Rydberg blockade on a 22-site fragment of the face-centred cubic lattice, at detuning Δ = 2

Among 22 atoms, the blockaded pairs are 1–5, 1–7, 2–7, 2–8, 2–10, 3–6, 3–8, 3–9, 4–9, 4–11, 5–7, 6–8, 6–9, 6–13, 7–10, 7–12, 8–10, 8–12, 8–13, 9–11, 9–13, 10–12, 12–15, 12–16, 13–14, 13–15, 14–15, 14–17, 15–16, 15–17, 15–18, 16–18, 17–19, 17–20, 18–21, 18–22, 19–20, 21–22. No such pair may be doubly excited. In units of half the Rabi frequency, H = −Σ σˣᵢ − Δk on the allowed configurations, where k counts excited atoms and Δ = 2. Bound the lowest energy E₀.

Bounds, including those on Hψ/ψ, ⟨k⟩ and the cliques' levels, are rounded outwards (lower ones down, upper ones up). Widths come from the printed bounds.

Keeping the blockade only inside the cliques {1,5,7}, {2,10}, {3,6,8}, {4,9,11}, {12,15,16}, {13,14}, {17,19,20}, {18,21,22} enlarges the space, which can only lower the energy. Each clique is then a superatom whose drive grows as √size, with lowest level −(2 + √(4 + 4×3))/2 = −3 and −(2 + √(4 + 4×2))/2 > −2.733, so E₀ ≥ −6×3 − 2×2.733 = −23.466.

Off-diagonal elements are ≤ 0, so E₀ ≥ min Hψ/ψ for any ψ > 0 (Barta). The N(k) configurations with k excitations leave at most F(k) atoms free to be excited. Take ψ = 1ᵏ. Then Hψ/ψ (last column) is lowest for an excited set that leaves the most free:
k | N | such a set | its free atoms | F | −k − 2k − F ≥
0 | 1 | {} | {1…22} | 22 | −22
1 | 22 | {1} | {2,3,4,6,8…22} | 19 | −22
2 | 193 | {1,2} | {3,4,6,9,11…22} | 16 | −22
3 | 878 | {1,2,3} | {4,11…22} | 13 | −22
4 | 2249 | {1,2,3,4} | {12…22} | 11 | −23
5 | 3296 | {1,2,3,4,12} | {13,14,17…22} | 8 | −23
6 | 2693 | {1,2,3,4,12,13} | {17…22} | 6 | −24
7 | 1136 | {1,2,3,4,12,13,17} | {18,21,22} | 3 | −24
8 | 196 | {1,2,3,4,12,13,17,18} | {} | 0 | −24
So this ψ gives E₀ ≥ −24.00. From above, ψ = 1.5ᵏ weights the rows by N×2.25ᵏ ≈ 1, 49.5, 977, 10,001, 57,639, 190,064, 349,407, 331,632, 128,741. The unrounded weights give ⟨k⟩ ≥ 6.233, so E₀ ≤ −(2 + 2/1.5)⟨k⟩ ≤ −20.77.

Now let ψ be any function of k. Barta gives E₀ ≥ −23.67 if every ratio r(k) = ψ(k+1)/ψ(k) has F(k)r(k) ≤ 23.67 − 2k − k/r(k−1). Rounding each down:
  r(0) = 23.67/22 → 1.0759
  r(1) = (23.67 − 2 − 1/1.0759)/19 → 1.0916
  r(2) = (23.67 − 4 − 2/1.0916)/16 → 1.1148
  r(3) = (23.67 − 6 − 3/1.1148)/13 → 1.1522
  r(4) = (23.67 − 8 − 4/1.1522)/11 → 1.1089
  r(5) = (23.67 − 10 − 5/1.1089)/8 → 1.1451
  r(6) = (23.67 − 12 − 6/1.1451)/6 → 1.0717
  r(7) = (23.67 − 14 − 7/1.0717)/3 → 1.0461
and finally 23.67 − 16 − 8/1.0461 ≈ 0.023 ≥ 0. This is a tridiagonal eigenproblem with squared off-diagonals (k+1)F(k) = 22, 38, 48, 52, 55, 48, 42, 24. Rayleigh's upper bound replaces F(k) by its mean (k+1)N(k+1)/N(k), giving 22, 2²×193/22 ≈ 35.1, 3²×878/193 ≈ 40.9, 4²×2249/878 ≈ 41.0, 5²×3296/2249 ≈ 36.6, 6²×2693/3296 ≈ 29.4, 7²×1136/2693 ≈ 20.7, 8²×196/1136 ≈ 11.0.

Or each excited atom brings its own factor:
atoms | neighbours | factor | true occupation ≈
1, 4, 5, 11 | 1: {5,7} | 1.21 | 0.39
19, 20, 21, 22 | 19: {17,20} | 1 | 0.34
2, 3 | 2: {7,8,10} | 1.24 | 0.66
14, 16 | 14: {13,15,17} | 1.34 | 0.44
6, 10 | 6: {3,8,9,13} | 1.18 | 0.14
17, 18 | 17: {14,15,19,20} | 1 | 0.08
7, 9 | 7: {1,2,5,10,12} | 0.56 | 0.002
12, 13 | 12: {7,8,10,15,16} | 1.27 | 0.34
8 | 8: {2,3,6,10,12,13} | 0.56 | 0.002
15 | 15: {12,13,14,16,17,18} | 0.29 | 0.004
Of the 10,664 configurations, none is worse than the first of these three:
  none excited, all free: −4×1.21 − 2×1.24 − 2×1.18 − 3×0.56 − 2×1.27 − 2×1.34 − 0.29 − 6×1 ≥ −22.870
  {19} excited, {1…16,18,21,22} free: −2 − 1/1 − 4×1.21 − 2×1.24 − 2×1.18 − 3×0.56 − 2×1.27 − 2×1.34 − 0.29 − 3×1 ≥ −22.870
  {19,21} excited, {1…16} free: −4 − 2/1 − 4×1.21 − 2×1.24 − 2×1.18 − 3×0.56 − 2×1.27 − 2×1.34 − 0.29 ≥ −22.870
So E₀ ≥ −22.870, against −24.00 with one factor.

Barta's and Rayleigh's bounds, each optimized separately, with parameters counted after symmetry and widths relative to the 5.728 that driving provably gains below −16:
  ψ(k), from the two tridiagonal eigenvalues (8 parameters): [−23.6671, −20.8163], 50%
  a factor per excited atom (10 parameters, 0.1 s): [−22.8471, −21.6508], 21%
  × a function of k (17 parameters, 0.1 s): [−22.6742, −21.6524], 18%
  × a factor per free atom (25 parameters, 0.7 s): [−21.9436, −21.7193], 3.9%
  × second-neighbour pair factors (46 parameters, 2 s): [−21.9008, −21.7200], 3.2%
  eigenvector (all 10,664 configurations): [−21.7281, −21.7280]

Elsewhere ψ(k) gives [−4.74, −4.51] at Δ = −4, [−13.14, −11.34] at Δ = 0 and [−161.20, −160.55] at Δ = 20. For large Δ the ends approach −8Δ − 24/Δ and −8Δ − 11.0/Δ.